Barta's bound for the XXZ model on an 11-site fragment of the face-centred cubic lattice

For 11 spins 1/2, H = Σ (−SᵢˣSⱼˣ − SᵢʸSⱼʸ + 2 SᵢᶻSⱼᶻ) over 24 bonds: 1–3, 1–4, 1–6, 1–7, 1–9, 2–4, 2–5, 2–7, 2–8, 2–10, 3–6, 3–9, 4–7, 4–9, 4–10, 5–8, 5–10, 6–9, 7–9, 7–10, 7–11, 8–10, 9–11, 10–11. Bound the lowest energy E with total Sᶻ = 1/2, and the step from E to the lowest energy with Sᶻ = 3/2.

Bounds are rounded outwards (lower ones down, upper ones up) unless marked “about”, and the stars' minima are rounded down. Errors and the step's range come from the printed bounds.

Every exchange element is −1/2, though the graph has odd loops, so E ≥ min Hψ/ψ for any ψ > 0 on the 462 configurations with 5 spins down. If a counts antiparallel bonds, ψ = 1 has Hψ/ψ = 12 − 1.5a. As a is at most 17 and averages 24×2×5×6/(11×10) = 144/11, −13.5 ≤ E ≤ −7.636.

Take ψ = tᵃ with t = 1.3. Exchanging an antiparallel bond's spins adds −½t^(the change in a) to the diagonal energy. The worst configuration at each a:
a | configurations | down spins of the worst | Hψ/ψ
17 | 5 | {1,2,3,9,10} | −5 − ½(1 + 2t⁻¹ + 5t⁻² + 6t⁻³ + 2t⁻⁴ + t⁻⁵) ≥ −9.599
16 | 21 | {2,3,7,9,10} | −4 − ½(t + 4 + 6t⁻¹ + t⁻² + 4t⁻³) ≥ −10.164
15 | 73 | {1,2,5,7,9} | −3 − ½(t² + 3t + 4 + 4t⁻¹ + 2t⁻² + t⁻³) ≥ −10.153
14 | 119 | {1,5,8,9,11} | −2 − ½(2t² + 5t + 2 + 3t⁻¹ + 2t⁻²) ≥ −9.686
13 | 99 | {1,4,5,7,9} | −1 − ½(t³ + 4t² + 5t + 1 + t⁻¹ + t⁻²) ≥ −9.909
12 | 71 | {3,5,8,9,11} | −½(2t³ + 4t² + 4t + 1 + t⁻¹) ≥ −9.062
11 | 31 | {1,2,4,7,9} | 1 − ½(t⁵ + t⁴ + t³ + 4t² + 4t) ≥ −9.364
10 | 19 | {3,5,6,9,11} | 2 − ½(t⁵ + t⁴ + 2t³ + 3t² + 2t + 1) ≥ −7.817
9 | 14 | {1,4,7,9,11} | 3 − ½(t⁵ + 2t⁴ + 4t³ + 2t²) ≥ −7.797
8 | 4 | {1,3,5,6,9} | 4 − ½(t⁵ + 2t⁴ + 3t³ + t² + 1) ≥ −5.354
7 | 2 | {1,3,6,7,9} | 5 − ½(2t⁴ + 3t³ + 2t⁻¹) ≥ −1.921
6 | 4 | {1,3,4,6,9} | 6 − ½(3t⁵ + 2t⁴ + t) ≥ −3.076
So E ≥ −10.164. Raising t worsens the row a = 15, and lowering it a = 16. Numerically, those values of a hold 35% and 21% of the true state's weight.

For comparison, a star of d bonds with Sᶻ = m has its lowest level at −Δ/4 − ½√((d+1)²/4 + (Δ² − 1)m²) if |m| ≤ (d − 1)/2, where Δ = 2 is the zz coupling. Its polarized states, at Δd/4, lie higher. H is half the sum of the stars of 3, 5 and 6 bonds around every site, with the minima −0.5 − ½√(2² + 3×1²), −0.5 − ½√(3² + 3×2²) and −0.5 − ½√(3.5² + 3×2.5²), so E ≥ ½(−5×1.823 − 3×2.792 − 3×3.284) = −13.6715.

The eigenvector certifies −9.27422 ≤ E ≤ −9.27421. Barta's and Rayleigh's bounds, each optimized, with parameters counted after symmetry and errors relative to that upper end:
  tᵃ (1 parameter): −10.154 (9.5%) and −9.120 (1.7%)
  a factor per bond and site (16 parameters): −9.634 (3.9%) and −9.255 (0.21%)
  + pairs at distance 2 (21 parameters): −9.520 (2.7%) and −9.2665 (0.083%)
  + all pairs (21 parameters): −9.520 (2.7%) and −9.2665 (0.083%)
Rayleigh's best t is about 1.426, and at its unrounded value Barta's bound is about −12.4.

With 4 spins down, such functions give [−8.567, −8.338]. So by them alone the step lies between −8.567 + 9.2665 = 0.6995 and −8.338 + 9.52 = 1.182. That sector's eigenvector certifies [−8.35674, −8.35673], and the two eigenvectors narrow the difference to [0.91747, 0.91749].